Inner projections for two anyons with statistics parameter 2/3 in a trap, with dipolar repulsion

Two anyons in a plane gain the phase exp(iπα), α = 2/3, on exchange, and their wavefunction vanishes at contact. They have H = ½(p₁² + p₂² + r₁² + r₂²) + V in oscillator units, with V = 20/r³ at distance r. E is the lowest level with relative angular momentum −2 + α and an unexcited centre of mass.

Bounds are rounded outwards (lower ones down, upper ones up). Gaps come from the printed numbers.

Write the state as f(r) times the free r^(4/3) exp(−r²/4). On f, H = 10/3 + K + V, and means ⟨…⟩ have the weight r^(11/3) exp(−r²/2). Here Krᵏ = k rᵏ − k(k + 8/3) rᵏ⁻², so Kr = −(11/3)/r + r and Kr² = −28/3 + 2r². Its levels are 0, 2, 4, … ⟨Krᵏ⟩ = 0 and ⟨r⟩ = μ = √2 Γ(17/6)/Γ(7/3) ≈ 2.048363 give ⟨r⁻¹⟩ = (3/11)μ, ⟨r²⟩ = 14/3, ⟨r³⟩ = (17/3)μ, ⟨r⁴⟩ = 280/9, ⟨r⁵⟩ = (391/9)μ, ⟨r⁶⟩ = 7280/27 and ⟨r⁷⟩ = (11339/27)μ.

Schwarz's inequality gives V ≥ |g⟩⟨g|/⟨g²/V⟩ for any g. Choosing g = (K − ε)f makes this weaker repulsion solvable: it lifts as many of K's levels above ε as the quadratic form G = ⟨fg⟩ + ⟨g²/V⟩ has negative directions. Try f = 1, with Kf = 0 and 1/V = r³/20:
⟨r³f²⟩ = ⟨r³⟩ = (17/3)μ.
So G ≈ 0.58037ε² − ε, negative from 0 to 1.723. Hence E − 10/3 ≥ 1.723.

At ε = 1.853, one level must be lifted:
f = 0.014 − 0.73r + r²
g ≈ 2.67667/r − 9.35928 + 0.62269r + 0.147r² (used unrounded)
⟨fg⟩ ≈ ⟨0.03747333/r − 2.084997 + 9.517655r − 9.811781r² + 0.51538r³ + 0.147r⁴⟩ ≈ −17.8012
⟨g²/V⟩ ≈ ⟨0.3582272r − 2.505166r² + 4.546475r³ − 0.5434457r⁴ − 0.1181942r⁵ + 0.009153543r⁶ + 0.00108045r⁷⟩ ≈ 17.7879.
G ≈ −0.0133 < 0, so E − 10/3 ≥ 1.853. Bazley's projection on 1, 2, 4, 8 and 16 of K's eigenfunctions gives 1.723, 1.8497, 1.8516, 1.85469 and 1.855357.

Building f from the first n of 1, r, r², …, with Rayleigh–Ritz in the same, encloses E − 10/3. Gaps are relative to V's shift of this level, about 1.86.
n | lower | upper | gap | time
2 | 1.76 | 2.17 | 22% | 8 ms
3 | 1.8537 | 1.8562 | 0.13% | 9 ms
4 | 1.85528 | 1.85607 | 0.042% | 10 ms
6 | 1.85532 | 1.85549 | 0.0091% | 20 ms
8 | 1.8553890 | 1.8553987 | 0.00052% | 40 ms
12 | 1.85539683 | 1.85539724 | 2.2×10⁻⁵% | 70 ms
16 | 1.855396975 | 1.855396989 | 7.5×10⁻⁷% | 0.10 s
So 5.188730308 ≤ E ≤ 5.188730323.